The bottom of a frustrated band on an infinite decorated chain of four sites per cell

The operator cᵢ† puts a particle on site i. H is the sum of h over all shifts of the site numbers by multiples of 4. Enclose the lowest one-particle energy E₀ for
  (a) h = (c₁†c₂ + c₂†c₄ + c₂†c₅ + c₂†c₆ + c₃†c₄ − c₄†c₆ − c₄†c₈ + h.c.) − c₁†c₁ + 2c₂†c₂ + c₃†c₃ − c₄†c₄
  (b) h = (−2c₁†c₂ − c₂†c₄ + c₂†c₅ + c₂†c₆ − c₃†c₄ + c₄†c₆ − 2c₄†c₈ + h.c.) + 2c₁†c₁ + 2c₂†c₂ + 2c₃†c₃
  (c) h = (−c₁†c₂ + c₂†c₄ − c₂†c₅ + c₂†c₆ + c₃†c₄ + 2c₄†c₆ + 2c₄†c₈ + h.c.) + c₂†c₂ − c₄†c₄
  (d) h = (2c₁†c₂ + 2c₂†c₄ + c₂†c₅ + c₂†c₆ + c₃†c₄ − c₄†c₆ − c₄†c₈ + h.c.) + 2c₂†c₂ + 2c₃†c₃

Bounds are rounded outwards (lower ones down, upper ones up). Percentages come from the rounded numbers as printed.

(a) For amplitudes that gain a phase z = exp(ik) per cell, H becomes
  [−1, 1 + z⁻¹, 0, 0]
  [1 + z, 2 + z + z⁻¹, 0, 1 − z⁻¹]
  [0, 0, 1, 1]
  [0, 1 − z, 1, −1 − z − z⁻¹]
Making every hopping negative can only lower E₀, as replacing ψ by |ψ| shows. The least ratio Hψ/ψ of any positive ψ is then a lower bound (Barta). With all hoppings negative and z = 1, (3, 5, 2, 8) goes to (−13, −22, −6, −36), so E₀ ≥ −9/2 = −4.5.

With the true signs, and x = cos k in [−1, 1], the leading minors of H + 3.3 are
  2.3
  2.6x + 10.19 ≥ 7.59, least at x = −1
  11.18x + 43.817 ≥ 32.637, least at x = −1
  −22.36x² − 44.74x + 70.8091 ≥ 3.7091, least at x = 1
The last is never negative and the others are positive, so by Sylvester's criterion E₀ ≥ −3.3. But det(H + 3.2) = −20.16x² − 41.04x + 59.3056 is −1.8944 at x = 1, so a level lies below −3.2.

Hence −3.3 ≤ E₀ ≤ −3.2, a gap of 2.9% of the upper bound's depth below the spectrum's mean (at 1/4). Numerically (uncertified) E₀ ≈ −3.2361, so the lower bound has 64% of the slack.

(b) Now H(z) is
  [2, −2 + z⁻¹, 0, 0]
  [−2 + z, 2 + z + z⁻¹, 0, −1 + z⁻¹]
  [0, 0, 2, −1]
  [0, −1 + z, −1, −2z − 2z⁻¹]
With all hoppings negative and z = 1, (2, 4, 1, 7) goes to (−8, −20, −5, −37), so E₀ ≥ −37/7 ≥ −5.29.

With the true signs, the leading minors of H + 4.2 are
  6.2
  16.4x + 33.44 ≥ 17.04, least at x = −1
  101.68x + 207.328 ≥ 105.648, least at x = −1
  −406.72x² − 341.776x + 760.4576 ≥ 11.9616, least at x = 1
So E₀ ≥ −4.2. But det(H + 4.1) = −395.28x² − 322.542x + 698.9421 is −18.8799 at x = 1, so a level lies below −4.1.

Hence −4.2 ≤ E₀ ≤ −4.1, a gap of 1.8% of the upper bound's depth below the spectrum's mean (at 3/2). Numerically E₀ ≈ −4.1623, so the upper bound has 62% of the slack.

(c) Now H(z) is
  [0, −1 − z⁻¹, 0, 0]
  [−1 − z, 1 + z + z⁻¹, 0, 1 + 2z⁻¹]
  [0, 0, 0, 1]
  [0, 1 + 2z, 1, −1 + 2z + 2z⁻¹]
With all hoppings negative and z = 1, (1, 3, 1, 5) goes to (−6, −20, −5, −35), so E₀ ≥ −7.

With the true signs, the leading minors of H + 5.5 are
  5.5
  9x + 33.75 ≥ 24.75, least at x = −1
  49.5x + 185.625 ≥ 136.125, least at x = −1
  198x² + 835.25x + 650.3125 ≥ 13.0625, least at x = −1
So E₀ ≥ −5.5. But det(H + 5.4) = 190.08x² + 786.944x + 595.2656 is −1.5984 at x = −1, so a level lies below −5.4.

Hence −5.5 ≤ E₀ ≤ −5.4, a gap of 1.9% of the upper bound's depth below the spectrum's mean (at 0). Numerically E₀ ≈ −5.4115, so the lower bound has 89% of the slack.

(d) Now H(z) is
  [0, 2 + z⁻¹, 0, 0]
  [2 + z, 2 + z + z⁻¹, 0, 2 − z⁻¹]
  [0, 0, 2, 1]
  [0, 2 − z, 1, −z − z⁻¹]
With all hoppings negative and z = 1, (5, 7, 1, 7) goes to (−21, −36, −5, −36), so E₀ ≥ −36/7 ≥ −5.15.

With the true signs, the leading minors of H + 2.6 are
  2.6
  1.2x + 6.96 ≥ 5.76, least at x = −1
  5.52x + 32.016 ≥ 26.496, least at x = −1
  −11.04x² − 3.04x + 16.4816 ≥ 2.4016, least at x = 1
So E₀ ≥ −2.6. But det(H + 2.5) = −9x² − x + 7.8125 is −2.1875 at x = 1, so a level lies below −2.5.

Hence −2.6 ≤ E₀ ≤ −2.5, a gap of 2.9% of the upper bound's depth below the spectrum's mean (at 1). Numerically E₀ ≈ −2.5506, so the upper bound has 51% of the slack.